Local energies for the spin-1/2 XXZ model on a graph of five sites and five bonds

The bonds ⟨ij⟩ are 1–2, 1–3, 2–3, 3–4, 4–5. H = Σ J [Δ SᵢᶻSⱼᶻ − SᵢˣSⱼˣ − SᵢʸSⱼʸ], in the sector whose total Sᶻ is N below its maximum. Enclose the lowest eigenvalue E₀ for
  (a) N = 2; J = 4; Δ = 1
  (b) N = 2; J = 4; Δ = 1/2
  (c) N = 2; J = 4; Δ = 0

Bounds are rounded outwards (lower ones down, upper ones up). Percentages come from the rounded numbers as printed.

(a) No off-diagonal element is positive, so by Perron–Frobenius some ground state is nonnegative and has every symmetry. Up to the site permutation (1 2), the amplitudes (with their weights) are ψ₁ on ↓↓↑↑↑ (1), ψ₂ on ↓↑↓↑↑ (2), ψ₃ on ↓↑↑↓↑ (2), ψ₄ on ↓↑↑↑↓ (2), ψ₅ on ↑↑↓↓↑ (1), ψ₆ on ↑↑↓↑↓ (1), ψ₇ on ↑↑↑↓↓ (1). The weight w counts the configurations that share an amplitude. H is symmetric for the squared norm Σ wψ², and ⟨H⟩ = Σ wψ(Hψ)/Σ wψ². On the amplitudes, H acts as
  (Hψ)₁ = ψ₁ − 4ψ₂
  (Hψ)₂ = −2ψ₁ − 3ψ₂ − 2ψ₃
  (Hψ)₃ = −2ψ₂ − 5ψ₃ − 2ψ₄ − 2ψ₅
  (Hψ)₄ = −2ψ₃ − 3ψ₄ − 2ψ₆
  (Hψ)₅ = −4ψ₃ − ψ₅ − 2ψ₆
  (Hψ)₆ = −4ψ₄ − 2ψ₅ − 3ψ₆ − 2ψ₇
  (Hψ)₇ = −2ψ₆ + 3ψ₇
The row sums are −3, −7, −11, −7, −7, −11, 1, so E₀ ≥ −11 (Gershgorin).

For any positive ψ, the lowest level is a weighted average of the entry-by-entry ratios Hψ/ψ, as the overlap of ψ with that nonnegative ground state shows. So the least ratio is a lower bound (Barta), while ⟨H⟩ is an upper bound. ψ = (1, 2, 4, 3, 3, 4, 1) gives Hψ = (−7, −16, −36, −25, −27, −32, −5), with ratios of about −7, −8, −9, −8.33, −9, −8, −5. The least gives E₀ ≥ −9, and ⟨H⟩ = (−7 − 64 − 288 − 150 − 81 − 128 − 5)/(1 + 8 + 32 + 18 + 9 + 16 + 1) = −723/85 ≤ −8.5058.

ψ = (4, 9, 19, 12, 14, 15, 3) gives Hψ = (−32, −73, −165, −104, −120, −127, −21), with ratios of about −8, −8.11, −8.68, −8.67, −8.57, −8.47, −7. The least gives E₀ ≥ −165/19 ≥ −8.6843, and ⟨H⟩ = (−128 − 1314 − 6270 − 2496 − 1680 − 1905 − 63)/(16 + 162 + 722 + 288 + 196 + 225 + 9) = −6928/809 ≤ −8.5636.

ψ = (16, 38, 90, 57, 66, 69, 12) gives Hψ = (−136, −326, −772, −489, −564, −591, −102), with ratios of about −8.5, −8.58, −8.58, −8.58, −8.55, −8.57, −8.5. The least gives E₀ ≥ −163/19 ≥ −8.5790, and ⟨H⟩ = (−2176 − 24776 − 138960 − 55746 − 37224 − 40779 − 1224)/(256 + 2888 + 16200 + 6498 + 4356 + 4761 + 144) ≤ −8.5714.

Hence −8.5790 ≤ E₀ ≤ −8.5714, a gap of 0.14% of the trial energy's depth below the best unsymmetrized configuration (at −3). Numerically (uncertified) E₀ ≈ −8.57151, so the lower bound has 99% of the slack.

(b) Now
  (Hψ)₁ = (1/2)ψ₁ − 4ψ₂
  (Hψ)₂ = −2ψ₁ − (5/2)ψ₂ − 2ψ₃
  (Hψ)₃ = −2ψ₂ − (7/2)ψ₃ − 2ψ₄ − 2ψ₅
  (Hψ)₄ = −2ψ₃ − (5/2)ψ₄ − 2ψ₆
  (Hψ)₅ = −4ψ₃ − (1/2)ψ₅ − 2ψ₆
  (Hψ)₆ = −4ψ₄ − 2ψ₅ − (3/2)ψ₆ − 2ψ₇
  (Hψ)₇ = −2ψ₆ + (3/2)ψ₇
The row sums are −7/2, −13/2, −19/2, −13/2, −13/2, −19/2, −1/2, so E₀ ≥ −19/2.

ψ = (2, 3, 6, 5, 5, 6, 2) gives Hψ = (−11, −47/2, −47, −73/2, −77/2, −43, −9), with ratios of about −5.5, −7.83, −7.83, −7.3, −7.7, −7.17, −4.5. The least gives E₀ ≥ −47/6 ≥ −7.8334, and ⟨H⟩ = (−22 − 141 − 564 − 365 − 385/2 − 258 − 18)/(4 + 18 + 72 + 50 + 25 + 36 + 4) = −3121/418 ≤ −7.4665.

ψ = (5, 9, 18, 13, 15, 15, 4) gives Hψ = (−67/2, −137/2, −137, −197/2, −219/2, −225/2, −24), with ratios of about −6.7, −7.61, −7.61, −7.58, −7.3, −7.5, −6. The least gives E₀ ≥ −137/18 ≥ −7.6112, and ⟨H⟩ = (−335/2 − 1233 − 4932 − 2561 − 3285/2 − 3375/2 − 96)/(25 + 162 + 648 + 338 + 225 + 225 + 16) ≤ −7.5164.

ψ = (21, 42, 84, 60, 67, 67, 15) gives Hψ = (−315/2, −315, −632, −452, −1007/2, −1009/2, −223/2), with ratios of about −7.5, −7.5, −7.52, −7.53, −7.51, −7.53, −7.43. The least gives E₀ ≥ −113/15 ≥ −7.5334, and ⟨H⟩ = (−6615/2 − 26460 − 106176 − 54240 − 67469/2 − 67603/2 − 3345/2)/(441 + 3528 + 14112 + 7200 + 4489 + 4489 + 225) ≤ −7.5220.

Hence −7.5334 ≤ E₀ ≤ −7.5220, a gap of 0.19% of the trial energy's depth below the best unsymmetrized configuration (at −3/2). Numerically E₀ ≈ −7.5221, so the lower bound has over 99% of the slack.

(c) Now
  (Hψ)₁ = −4ψ₂
  (Hψ)₂ = −2ψ₁ − 2ψ₂ − 2ψ₃
  (Hψ)₃ = −2ψ₂ − 2ψ₃ − 2ψ₄ − 2ψ₅
  (Hψ)₄ = −2ψ₃ − 2ψ₄ − 2ψ₆
  (Hψ)₅ = −4ψ₃ − 2ψ₆
  (Hψ)₆ = −4ψ₄ − 2ψ₅ − 2ψ₇
  (Hψ)₇ = −2ψ₆
The row sums are −4, −6, −8, −6, −6, −8, −2, so E₀ ≥ −8.

ψ = (3, 4, 6, 5, 5, 5, 2) gives Hψ = (−16, −26, −40, −32, −34, −34, −10), with ratios of about −5.33, −6.5, −6.67, −6.4, −6.8, −6.8, −5. The least gives E₀ ≥ −34/5 = −6.8, and ⟨H⟩ = (−48 − 208 − 480 − 320 − 170 − 170 − 20)/(9 + 32 + 72 + 50 + 25 + 25 + 4) = −1416/217 ≤ −6.5253.

ψ = (7, 10, 16, 13, 14, 14, 5) gives Hψ = (−40, −66, −106, −86, −92, −90, −28), with ratios of about −5.71, −6.6, −6.625, −6.62, −6.57, −6.43, −5.6. The least gives E₀ ≥ −53/8 = −6.625, and ⟨H⟩ = (−280 − 1320 − 3392 − 2236 − 1288 − 1260 − 140)/(49 + 200 + 512 + 338 + 196 + 196 + 25) = −2479/379 ≤ −6.5408.

ψ = (25, 41, 68, 55, 59, 57, 18) gives Hψ = (−164, −268, −446, −360, −386, −374, −114), with ratios of about −6.56, −6.54, −6.56, −6.55, −6.54, −6.56, −6.33. The least gives E₀ ≥ −374/57 ≥ −6.5615, and ⟨H⟩ = (−4100 − 21976 − 60656 − 39600 − 22774 − 21318 − 2052)/(625 + 3362 + 9248 + 6050 + 3481 + 3249 + 324) ≤ −6.5483.

Hence −6.5615 ≤ E₀ ≤ −6.5483, a gap of 0.20% of the trial energy's depth below the best unsymmetrized configuration (at 0). Numerically E₀ ≈ −6.5484, so the lower bound has over 99% of the slack.